An infinite flat honeycomb sheet of Tl, with a cell of 9.2 bohr and model ions

The sheet has two axes of 9.2 bohr at 120°, and each cell holds Tl at ±(1/3, 2/3, 0), given as two fractions of those axes and a height z in bohr. The atoms are clamped model ions, with Z = 3, r_c = 1.15 for Tl. They repel as point charges, and attract an electron by −Z[erf(2r/r_c + 2) + erf(2r/r_c − 2)]/2r. Electrons, N = 6 per cell, move in all of three-dimensional space with kinetic energy p²/2 and repulsion 1/r (atomic units). Bound the ground-state energy per cell, e, in the limit of large periodic supercells. Then do the same for a second geometry (kagome sheet), with N = 9. That sheet has two axes of 11.7 bohr at 120°, and each cell holds Tl at (1/2, 0, 0), (0, 1/2, 0), (1/2, 1/2, 0), given as two fractions of those axes and a height z in bohr.

Bounds are rounded outwards (lower ones down, upper ones up). Gaps, percentages and bounds on energy differences come from the printed numbers.

From below. Replace the repulsion by erf(r/s)/r with s = 2.4, which is smaller and has a positive Fourier transform. Its energy then lies above its tangent at any reference charge (Onsager). Neutralize each ion by Gaussian clouds ∝ exp(−r²/w²), with the charges 3 (w = 2.3). The electrons become independent, and a cloud of charge q adds q erf(r/√(w² + s²))/r to its ion's potential, which makes it short-ranged:

r | 0.7 | 1 | 3 | 5 | 7
Tl | 0.43 | −0.080 | −0.20 | −0.020 | −0.0012

The constants per cell are −N/(s√π) = −1.410 for the electrons' self-energy, −2.512 for the clouds', and 0.330 from the leftover repulsions Σqq′ erfc(d/√(w² + w′² + s²))/d between sites at distance d. They come from these pairs, at unrounded d:

pair | d | number per cell | energy
Tl–Tl | 5.312 | 3 | 0.321
Tl–Tl | 9.200 | 6 | 0.008
others | – | – | 0.0005

Neumann walls can only lower the levels, so cut space at a centred slab of thickness 12. Outside it the potential exceeds −0.011, so nothing there lies below the Fermi level, −0.0876. Each screened ion's potential is negative from the walls on, so adding its mirror images lowers the potential inside and makes it periodic. Those bands are certified with 1151 cosine and plane waves, where a Schur complement for the others costs 0.00069, and on 100 k-points, where concavity in k costs 0.0062. With both allowances they sum to at least −1.251, and the occupied ones, with all but the farthest waves' part of that complement, are:

band | parity | near k = 0 | sampled range | electrons | energy
1 | even in z | −0.338 | −0.338 to −0.274 | 2 | −0.609
2 | even in z | −0.073 | −0.252 to −0.073 | 1.98 | −0.408
3 | even in z | −0.073 | −0.144 to −0.073 | 1.64 | −0.192
4 | odd in z | −0.100 | −0.100 to −0.032 | 0.38 | −0.035
The energies total −1.244. Concavity, the farthest waves and rounding take off another 0.007.

From above. Take Bloch orbitals that vanish on the walls (1042 waves, periodic parts frozen around each of 25 k-points). Confining the electric field to the slab can only raise its energy (Thomson), which bounds the electrostatics by an Ewald sum over mirror images, whose cores only repel. The freezing damps exchange at separation r by no more than a factor 1 − (r/21)², and what lies beyond is negative and dropped.

trial state | kinetic | ions and Hartree ≤ | exchange ≤ | e ≤ | time
unpolarized | 1.280 | −3.877 | −1.112 | −3.70 | 3 s

The lower bound depends on the clouds as follows, each with its own s. The sums list the three constants in the order above, and gaps are relative to the trial state's exchange energy.

clouds | s | constants + bands | e ≥ | gap to −3.70, over 1.112 | time
points (w = 0) | 3.1 | −1.092 − 3.276 + 0.078 − 0.895 | −5.19 | 134% | 1 s
3 (w = 2.3) | 2.4 | −1.410 − 2.512 + 0.330 − 1.251 | −4.85 | 103% | 0.6 s

At fixed clouds, s trades two losses, measured here in the best trial state: the dropped repulsion erfc(r/s)/r, mirror images included, and the energy of the density's fluctuations about its mean.

s | dropped repulsion | fluctuations | constants + bands | e ≥
1.1 | 0.102 | 2.05 | −3.077 − 2.958 + 0.147 − 0.234 | −6.13
1.7 | 0.247 | 1.06 | −1.991 − 2.767 + 0.209 − 0.544 | −5.10
2.4 | 0.494 | 0.593 | −1.410 − 2.512 + 0.330 − 1.251 | −4.85
3 | 0.763 | 0.399 | −1.128 − 2.295 + 0.476 − 2.006 | −4.96
3.6 | 1.08 | 0.286 | −0.940 − 2.093 + 0.666 − 2.828 | −5.20

The walls can also be moved in. The spreads are the electrons' uncertified rms z.

slab | potential outside ≥ | e ≥ (Neumann) | spread | e ≤ (Dirichlet) | spread
7 | −0.24 | −5.25 | some at the floor | −3.55 | 1.22
10 | −0.041 | −4.86 | 1.58 | −3.68 | 1.54
12 | −0.011 | −4.85 | 1.57 | −3.70 | 1.61

So −4.85 ≤ e ≤ −3.70, a gap of 0.192 per electron. Per cell it is 103% of the trial exchange energy and 31% of the upper bound's size. Narrowing the slab to 7 costs 0.40 below and 0.15 above, and there the proved floor outside, which is not sharp, limits the Fermi level. At s = 2.4 the two losses make up 43.0% and 51.6% of the gap, and the band sum's allowances 0.6%, which leaves 4.8% for the rest.

The second sheet. With s = 2.5 and the clouds 3 (w = 2.3), the pair terms include 0.404 from 6 Tl–Tl at 5.850 and 0.003 from 6 Tl–Tl at 10.13. In a slab of 12, the floor outside is −0.019 and the bands fill to −0.0836:

band | parity | near k = 0 | sampled range | electrons | energy
1 | even in z | −0.340 | −0.340 to −0.304 | 2 | −0.642
2 | even in z | −0.184 | −0.290 to −0.184 | 2 | −0.522
3 | even in z | −0.179 | −0.208 to −0.179 | 2 | −0.390
4 | even in z | −0.179 | −0.179 to −0.084 | 1.97 | −0.234
5 | odd in z | −0.102 | −0.102 to −0.062 | 0.97 | −0.089
6 | even in z | −0.085 | −0.085 to 0.003 | 0.03 | −0.003
7 | even in z | −0.085 | −0.085 to 0.017 | 0.03 | −0.003
The energies total −1.883. Concavity, the farthest waves and rounding take off another 0.009.

trial state | kinetic | ions and Hartree ≤ | exchange ≤ | e ≤ | time
unpolarized | 1.844 | −5.774 | −1.606 | −5.53 | 3 s

clouds | s | constants + bands | e ≥ | gap to −5.53, over 1.606 | time
points (w = 0) | 3.2 | −1.587 − 4.760 + 0.090 − 1.448 | −7.71 | 136% | 1 s
3 (w = 2.3) | 2.5 | −2.031 − 3.713 + 0.407 − 1.892 | −7.23 | 106% | 1 s

s | dropped repulsion | fluctuations | constants + bands | e ≥
1.1 | 0.142 | 3.13 | −4.616 − 4.436 + 0.148 − 0.315 | −9.22
1.8 | 0.389 | 1.49 | −2.821 − 4.098 + 0.241 − 0.857 | −7.54
2.5 | 0.756 | 0.861 | −2.031 − 3.713 + 0.407 − 1.892 | −7.23
3.1 | 1.15 | 0.590 | −1.638 − 3.390 + 0.615 − 2.979 | −7.40
3.8 | 1.69 | 0.410 | −1.336 − 3.045 + 0.935 − 4.377 | −7.83

slab | potential outside ≥ | e ≥ (Neumann) | spread | e ≤ (Dirichlet) | spread
7 | −0.38 | −8.71 | all at the floor | −5.25 | 1.23
10 | −0.068 | −7.26 | 1.72 | −5.49 | 1.55
12 | −0.019 | −7.23 | 1.68 | −5.53 | 1.63

So −7.23 ≤ e ≤ −5.53, a gap of 0.189 per electron. Per atom (2 in the first cell and 3 in the second), the second energy minus the first lies between −0.56 and 0.59, though the upper bounds alone differ by 0.007.